Weighted Anderson clusters for the spin-(1, 3/2) Heisenberg chain

Each cell n ∈ ℤ has spins aₙ and bₙ of lengths 1 and 3/2 (ħ = 1), and

H = Σₙ [aₙ·bₙ + bₙ·aₙ₊₁].

Bound the ground-state energy per cell, e, by sharing each coupling among its copies in a finite cluster, equally and then optimally.

Gaps and percentage ranges come from the printed, rounded bounds, and the ranges are rounded outwards (lower ends down, upper ends up).

If the translates of K add up to H, then e is at least K's lowest level. All bounds are verified and rounded outwards. On the consecutive sites b₁, a₂, b₂, equal shares give

K = a₂·b₂ + b₁·a₂.

For total spin 2, with b₁ + a₂ of length ½, 3/2 or 5/2, the matrix is [[−3, √10/2, 0], [√10/2, −6/5, 3√14/10], [0, 3√14/10, 1/5]]. The sectors of K begin at −2 for total spin 0 (1 multiplet), −3 for 1 (3), −4 for 2 (3), −1 for 3 (2) and 3 for 4 (1). So e ≥ −4.

On the consecutive sites b₁, a₂, b₂, a₃, b₃ (written b₁…b₃), equal shares give

K = (1/2) (a₂·b₂ + a₃·b₃ + b₁·a₂ + b₂·a₃).

The lowest sectors of K begin at −3.351 for total spin ½ (15 multiplets), −3.659 for 3/2 (24), −3.9364 for 5/2 (24) and −2.718 for 7/2 (18). So e ≥ −3.937.

The lowest multiplet has ⟨a₂·b₂⟩ = −1.88 and ⟨a₃·b₃⟩ = −2.06; ⟨b₁·a₂⟩ = −2.06 and ⟨b₂·a₃⟩ = −1.88. To first order, moving part of a positive coupling to a copy with a higher mean raises the level. Optimizing and rounding gives

K = 0.55 a₂·b₂ + 0.45 a₃·b₃ + 0.45 b₁·a₂ + 0.55 b₂·a₃.

The lowest sectors of K begin at −3.389 for total spin ½, −3.667 for 3/2, −3.92604 for 5/2 and −2.766 for 7/2. So e ≥ −3.927. This cluster's −3.926 in the table below uses the shares before rounding.

Matrix-product states of bond dimension χ give e ≤ −3.769 (χ = 2), −3.846 (χ = 4) and −3.861 (χ = 8 to 48). For 8 of the 12 clusters tried, picked by their results, the table has the lower bound with equal shares, that level's total spin, and the bound with optimized shares. A gap is the distance to −3.861 as a fraction of |e| ≈ 3.861.

cluster | spins | states | equal shares | total spin | gap | optimized | gap | time
b₁a₂b₂ | 3 | 48 | −4 | 2 | 3.6% | −4 | 3.6% | 0.01 s
a₁…b₂ | 4 | 144 | −4.128 | 1 | 6.9% | −4 | 3.6% | 0.04 s
b₁…b₃ | 5 | 576 | −3.937 | 5/2 | 2.0% | −3.926 | 1.7% | 0.04 s
a₁…b₃ | 6 | 1728 | −4.029 | 3/2 | 4.4% | −3.925 | 1.7% | 0.1 s
a₁…a₄ | 7 | 5184 | −4.139 | ½ | 7.2% | −3.925 | 1.7% | 0.2 s
b₁…b₄ | 7 | 6912 | −3.912 | 3 | 1.3% | −3.899 | 0.98% | 0.2 s
a₁…b₄ | 8 | 20736 | −3.986 | 2 | 3.2% | −3.898 | 0.96% | 6 s
b₁…a₅ | 8 | 20736 | −3.986 | 2 | 3.2% | −3.898 | 0.96% | 7 s

So −3.898 ≤ e ≤ −3.861. The lower bound comes from the row b₁…a₅, whose shares are listed below. The cluster a₁…a₄, which cuts b₀·a₁ on the left and a₄·b₄ on the right, leaves an optimized gap of 0.064, which is 1.7 times the 0.038 of b₁…b₄, which cuts a₁·b₁ on the left and b₄·a₅ on the right. On a₁…b₃ optimizing gains 0.104. With the rest kept equal, reweighting aₙ·bₙ alone recovers 99.6% of the unrounded gain; bₙ·aₙ₊₁ alone, 0.4% (separate gains need not add up).

On b₁…a₅, the rounded shares below, listed from left to right, prove e ≥ −3.898. At the optimum, some state of the lowest level gives all copies of a term one mean. The means are uncertified.

term | copies' means at equal shares | new shares | common mean at the optimum | trial state
aₙ·bₙ | −2.02, −2.07, −1.99 | 0.29, 0.47, 0.24 | −1.953 | −1.931
bₙ·aₙ₊₁ | −1.91, −1.75, −1.81, −2.35 | 0.21, 0.47, 0.31, 0.01 | −1.945 | −1.931

The classical energy is −3, so fluctuations deepen it by 28.7 to 30.0%. Linear spin-wave theory gives −3.8281, above [−3.898, −3.861].

With coupling J on bₙ·aₙ₊₁, the cluster b₁…b₃ has these rounded best shares. The upper bounds use χ ≤ 16.

J | equal-share bound | shares of aₙ·bₙ | bₙ·aₙ₊₁ | e ≥ | e ≤
0.25 | −2.696 | 0.42, 0.58 | 0.08, 0.17 | −2.691 | −2.667
0.5 | −3.038 | 0.5, 0.5 | 0.2, 0.3 | −3.031 | −2.987
1.5 | −4.971 | 0.6, 0.4 | 0.7, 0.8 | −4.959 | −4.881
2 | −6.075 | 0.6, 0.4 | 1, 1 | −6.061 | −5.975